Charge transfer with three strictly correlated electrons on 7 sites of a triangular lattice

A finite lattice model has three electrons, at most one per site. Along two unit vectors at 60°, the sites are A (4,0), B (1,1), C (2,1), D (3,1), E (0,2), F (1,2), G (2,2):

        A
   B C D
  E F G

The Coulomb pair energy 120/r is rounded to w = 120, 69, 60, 45, 35 at squared distances r² = 1, 3, 4, 7, 12. For 0 ≤ x ≤ 0.7 the mean occupations are ρ = A 0.1 + x, B 0.7 − x, C 0.2 + x, D 0.2, E 1 − x, F 0.5, G 0.3. A plan is a mixture of configurations (lists of occupied sites) with these means, and V(x) is the least mean repulsion of any plan.

The pair energies are
   B   C   D   E   F   G
A 45  69 120  35  45  60
B    120  60 120 120  69
C        120  69 120 120
D             45  69 120
E                120  60
F                    120

Lower bounds. For a potential u on the sites, let c be the least of repulsion minus summed u over the 35 configurations. Averaging over a plan gives V(x) ≥ c + Σ u_i ρ_i(x), a line of slope u_A + u_C − u_B − u_E. Each u below is optimal at the stated x, and a configuration that attains c is in brackets.
1. At x = 0, u = (0, 160, 109, 34, 150, 169, 58) has c = 210 − 329 = −119 (ABF) and Σuρ = 392.5 − 201x, so V ≥ 273.5 − 201x.
2. At x = 0.7, u = (0, 19, 94, 61, 0, 61, 76) has c = 174 − 95 = 79 (ABG) and Σuρ = 97.6 + 75x, so V ≥ 176.6 + 75x.
3. Lines 1 and 2 cross at x ≈ 0.35, where u = (0, 90, 114, 39, 75, 136, 76) has c = 210 − 226 = −16 (ABF) and Σuρ = 259.4 − 51x, so V ≥ 243.4 − 51x.
4. Lines 1 and 3 cross at x ≈ 0.20, where u = (0, 114, 114, 39, 99, 136, 76) has c = 210 − 250 = −40 (ABF) and Σuρ = 300.2 − 99x, so V ≥ 260.2 − 99x.
5. Lines 2 and 3 cross at x ≈ 0.53, where u = (0, 48, 94, 61, 29, 90, 76) has c = 174 − 124 = 50 (ABG) and Σuρ = 161.4 + 17x, so V ≥ 211.4 + 17x.
6. Lines 1 and 4 cross at x ≈ 0.13, where u = (0, 127, 109, 34, 117, 136, 58) has c = 210 − 263 = −53 (ABF) and Σuρ = 319.9 − 135x, so V ≥ 266.9 − 135x.
7. Lines 3 and 5 cross at x ≈ 0.47, where u = (0, 70, 94, 39, 55, 116, 76) has c = 210 − 186 = 24 (ABF) and Σuρ = 211.4 − 31x, so V ≥ 235.4 − 31x.
8. Lines 4 and 6 cross at x ≈ 0.19, where u = (0, 127, 114, 39, 112, 136, 63) has c = 210 − 263 = −53 (ABF) and Σuρ = 318.4 − 125x, so V ≥ 265.4 − 125x.

Upper bounds. At both ends, and wherever the highest line changes, a plan attains it:
x = 0: 0.3 BEG + 0.2 BDE + 0.2 BEF + 0.2 CEF + 0.1 AEF costs 0.3·249 + 0.2·225 + 0.2·360 + 0.2·309 + 0.1·200 = 273.5.
Lines 1 and 6, x = 6.6/66 = 0.1: 0.3 BEG + 0.3 CEF + 0.2 BDE + 0.1 ABF + 0.1 AEF costs 0.3·249 + 0.3·309 + 0.2·225 + 0.1·210 + 0.1·200 = 253.4.
Lines 6 and 8, x = 1.5/10 = 0.15: 0.3 BEG + 0.25 CEF + 0.15 ABF + 0.1 ACE + 0.1 BDE + 0.1 DEF costs 0.3·249 + 0.25·309 + 0.15·210 + 0.1·173 + 0.1·225 + 0.1·234 = 246.65.
Lines 8 and 4, x = 5.2/26 = 0.2: 0.3 BEG + 0.2 ACE + 0.2 CEF + 0.1 ABF + 0.1 BDF + 0.1 DEF costs 0.3·249 + 0.2·173 + 0.2·309 + 0.1·210 + 0.1·249 + 0.1·234 = 240.4.
Lines 4 and 3, x = 16.8/48 = 0.35: 0.3 CEG + 0.25 ABF + 0.2 ACE + 0.1 BDF + 0.1 DEF + 0.05 CEF costs 0.3·249 + 0.25·210 + 0.2·173 + 0.1·249 + 0.1·234 + 0.05·309 = 225.55.
Lines 3 and 7, x = 8/20 = 0.4: 0.3 CEG + 0.2 ABF + 0.2 ACE + 0.1 ACF + 0.1 BDF + 0.1 DEF costs 0.3·249 + 0.2·210 + 0.2·173 + 0.1·234 + 0.1·249 + 0.1·234 = 223.
Lines 7 and 5, x = 24/48 = 0.5: 0.3 ACF + 0.2 ACE + 0.2 BDF + 0.2 CEG + 0.1 AEG costs 0.3·234 + 0.2·173 + 0.2·249 + 0.2·249 + 0.1·155 = 219.9.
Lines 5 and 2, x = 34.8/58 = 0.6: 0.5 ACF + 0.2 CDE + 0.1 ABG + 0.1 AEG + 0.1 CEG costs 0.5·234 + 0.2·234 + 0.1·174 + 0.1·155 + 0.1·249 = 221.6.
x = 0.7: 0.5 ACF + 0.2 ACG + 0.2 CDE + 0.1 AEG costs 0.5·234 + 0.2·249 + 0.2·234 + 0.1·155 = 229.1.
Mixing neighbouring plans attains it in between, so V is exact throughout. Its greatest sag below its end-to-end chord is 25.75, and relative to that the largest gap was 88% with 2 lines, 28% with 3, 16% with 4, 7.8% with 5, 5.5% with 6 and 1.4% with 7.

At a kink two potentials are optimal, so their difference stops a combination of counts n from fluctuating:
x | slope | in every optimal plan
0.1 | −201 → −135 | n(BEF) = 2
0.15 | −135 → −125 | n(CDG) − n(E) = 0
0.2 | −125 → −99 | n(G) − n(BE) = −1
0.35 | −99 → −51 | n(BE) = 1
0.4 | −51 → −31 | n(ADG) = 1
0.5 | −31 → 17 | 11n(D) − 11n(B) − 13n(EF) = −13, and also n(EF) = 1
0.6 | 17 → 75 | n(BEF) = 1
For any bias b between −201 and −135, V(x) − bx is least at x = 0.1.